Barta's bound for the XXZ model on a strip of 8 edge-sharing triangles

For 10 spins 1/2, H = Σ (−SᵢˣSⱼˣ − SᵢʸSⱼʸ − 0.5 SᵢᶻSⱼᶻ) over 17 bonds: the path 1–2–…–10, 1–3, 2–4, 3–5, 4–6, 5–7, 6–8, 7–9, 8–10. Bound the lowest energy E with total Sᶻ = 0, and the step from E to the lowest energy with Sᶻ = 1.

Bounds are rounded outwards (lower ones down, upper ones up) unless marked “about”, and the stars' minima are rounded down. Errors and the step's range come from the printed bounds.

Every exchange element is −1/2, though the graph has odd loops, so E ≥ min Hψ/ψ for any ψ > 0 on the 252 configurations with 5 spins down. If a counts antiparallel bonds, ψ = 1 has Hψ/ψ = −2.125 − 0.25a. As a is at most 13 and averages 17×2×5×5/(10×9) = 85/9, −5.375 ≤ E ≤ −4.486.

Take ψ = tᵃ with t = 1.06. Exchanging an antiparallel bond's spins adds −½t^(the change in a) to the diagonal energy. The worst configuration at each a:
a | configurations | down spins of the worst | Hψ/ψ
13 | 2 | {1,4,5,8,9} | 1.125 − ½(4t⁻¹ + 9t⁻²) ≥ −4.767
12 | 20 | {2,3,5,8,9} | 0.875 − ½(4 + 4t⁻¹ + 4t⁻²) ≥ −4.792
11 | 54 | {1,4,6,8,9} | 0.625 − ½(t² + 6 + 4t⁻¹) ≥ −4.824
10 | 60 | {2,3,5,7,9} | 0.375 − ½(3t² + 2t + 3 + 2t⁻¹) ≥ −4.814
9 | 56 | {1,2,6,7,8} | 0.125 − ½(5t² + 4t) ≥ −4.804
8 | 24 | {1,5,6,7,8} | −0.125 − ½(t⁴ + t³ + 3t² + 2t + 1) ≥ −4.598
7 | 20 | {1,6,7,8,9} | −0.375 − ½(2t⁴ + 3t² + 2t) ≥ −4.383
6 | 8 | {3…7} | −0.625 − ½(t⁴ + 2t³ + 2t² + t) ≥ −4.101
5 | 6 | {2…6} | −0.875 − ½(2t⁴ + 2t² + t) ≥ −3.792
3 | 2 | {1…5} | −1.375 − ½(2t⁴ + t²) ≥ −3.200
So E ≥ −4.824. Raising t worsens the row a = 10, and lowering it a = 11. Numerically, those values of a hold 28% and 30% of the true state's weight.

For comparison, a star of d bonds with Sᶻ = m has its lowest level at −Δ/4 − ½√((d+1)²/4 + (Δ² − 1)m²) if |m| ≤ (d − 1)/2, where Δ = −0.5 is the zz coupling. Its polarized states, at Δd/4, lie higher. H is half the sum of the stars of 2, 3 and 4 bonds around every site, with the minima 0.125 − ½√(1.5² − 0.75×0.5²), 0.125 − 4/4 and 0.125 − ½√(2.5² − 0.75×0.5²), so E ≥ ½(−2×0.594 − 2×0.875 − 6×1.107) = −4.79.

The eigenvector certifies −4.59861 ≤ E ≤ −4.59860. Barta's and Rayleigh's bounds, each optimized, with parameters counted after symmetry and errors relative to that upper end:
  tᵃ (1 parameter): −4.822 (4.9%) and −4.563 (0.77%)
  a factor per bond (9 parameters): −4.733 (2.9%) and −4.579 (0.43%)
  + pairs at distance 2 (16 parameters): −4.619 (0.44%) and −4.59851 (0.0020%)
  + all pairs (20 parameters): −4.6084 (0.21%) and −4.59854 (0.0013%)
Rayleigh's best t is about 1.109, and at its unrounded value Barta's bound is about −5.2.

With 4 spins down, such functions give [−4.511, −4.50026]. So by them alone the step lies between −4.511 + 4.59854 = 0.08754 and −4.50026 + 4.6084 = 0.10814. That sector's eigenvector certifies [−4.50032, −4.50031], and the two eigenvectors narrow the difference to [0.09828, 0.0983].